Consistent marginals for the spin-5/2 XXZ chain with a field along x

Each site n ∈ ℤ has a spin Sₙ of length 5/2 (ħ = 1), and

H = Σₙ [SˣₙSˣₙ₊₁ + SʸₙSʸₙ₊₁ + 0.5 SᶻₙSᶻₙ₊₁ − 7.5 Sˣₙ].

Bound the ground-state energy per site, e, by requiring a cluster's density matrix to look translation invariant.

Gaps and percentages come from the printed, rounded numbers.

On S₁S₂S₃, sharing each term equally among its copies gives

K = (1/2) (Sˣ₁Sˣ₂ + Sʸ₁Sʸ₂ + Sˣ₂Sˣ₃ + Sʸ₂Sʸ₃) + (1/4) (Sᶻ₁Sᶻ₂ + Sᶻ₂Sᶻ₃) − (5/2) (Sˣ₁ + Sˣ₂ + Sˣ₃),

whose translates add up to H. The lowest of the 216 levels of K is −14.2202. So e ≥ −14.221 (bounds are verified and rounded outwards). Averaged over translations, the true state has the same reduced density matrix (marginal) on S₁S₂ and S₂S₃, and minimizing ⟨K⟩ under that condition raises the bound to −13.322. To see what matters, each row below requires one more operator to have the same mean on all its copies in the cluster. Each was picked for its gain and simplicity, from up to 13 tried at that step.

operator | copies' means in the previous optimal density matrix | e ≥ | part of the full gain so far
Sˣₙ | 2.15, 0.34, 2.15 | −13.329 | 99%

The multipliers of these conditions add terms that cancel between translates. Rounded, they give the certificate

K′ = 0.5 (Sˣ₁Sˣ₂ + Sʸ₁Sʸ₂) + 0.5 (Sˣ₂Sˣ₃ + Sʸ₂Sʸ₃) + 0.25 Sᶻ₁Sᶻ₂ + 0.25 Sᶻ₂Sᶻ₃ − 1.75 Sˣ₁ − 4 Sˣ₂ − 1.75 Sˣ₃.

The lowest of the 216 levels of K′ is −13.3526. So e ≥ −13.353. The last row's −13.329 uses the multipliers before rounding, and the full −13.322 uses all the conditions, in separate certificates.

Matrix-product states of bond dimension χ give e ≤ −13.281 (χ = 2) and −13.310 (χ = 4 to 32). The best product state found has −13.2812, so the correlation energy is about 0.0288. The table's three lower bounds impose no condition, equal means for the terms of H, and equal marginals. The gap from the third to −13.310 is given relative to the correlation energy.

cluster | states | no condition | terms of H | marginals | gap | time
S₁S₂ | 36 | −13.418 | −13.418 | −13.418 | 375% | 0.03 s
S₁S₂S₃ | 216 | −14.221 | −13.329 | −13.322 | 42% | 0.9 s

Hence −13.322 ≤ e ≤ −13.310. The lower bound comes from the marginals on S₁S₂S₃, by a separate certificate that is not printed. On S₁S₂S₃, operators outside H close 37% of the gap left at −13.329.

uncertified mean | optimum on 3 spins | trial state
SˣₙSˣₙ₊₁ + SʸₙSʸₙ₊₁ | 0.677 | 0.513
SᶻₙSᶻₙ₊₁ | −0.159 | −0.163
Sˣₙ | 1.856 | 1.832

The optimum has entropy under 0.01 bits on S₁S₂S₃ but 1.00 on S₁S₂, a drop that no translation-invariant state can have.

With coefficient g on O = Sˣₙ, equal marginals within S₁S₂ and freshly optimized trial states with χ ≤ 16 give:

g | e ≥ | e ≤ | product state | gap | ⟨O⟩ at the optimum | in the trial state
−1.875 | −7.805 | −7.111 | −6.689 | 164% | 0.153 | 0.400
−3.75 | −8.661 | −8.288 | −8.008 | 133% | 0.796 | 0.859
−7.5 | −13.418 | −13.310 | −13.2812 | 375% | 1.843 | 1.832
−11.25 | −21.947 | −21.912 | −21.875 | 95% | 2.483 | 2.491
−15 | −31.290 | −31.270 | −31.250 | 100% | 2.496 | 2.498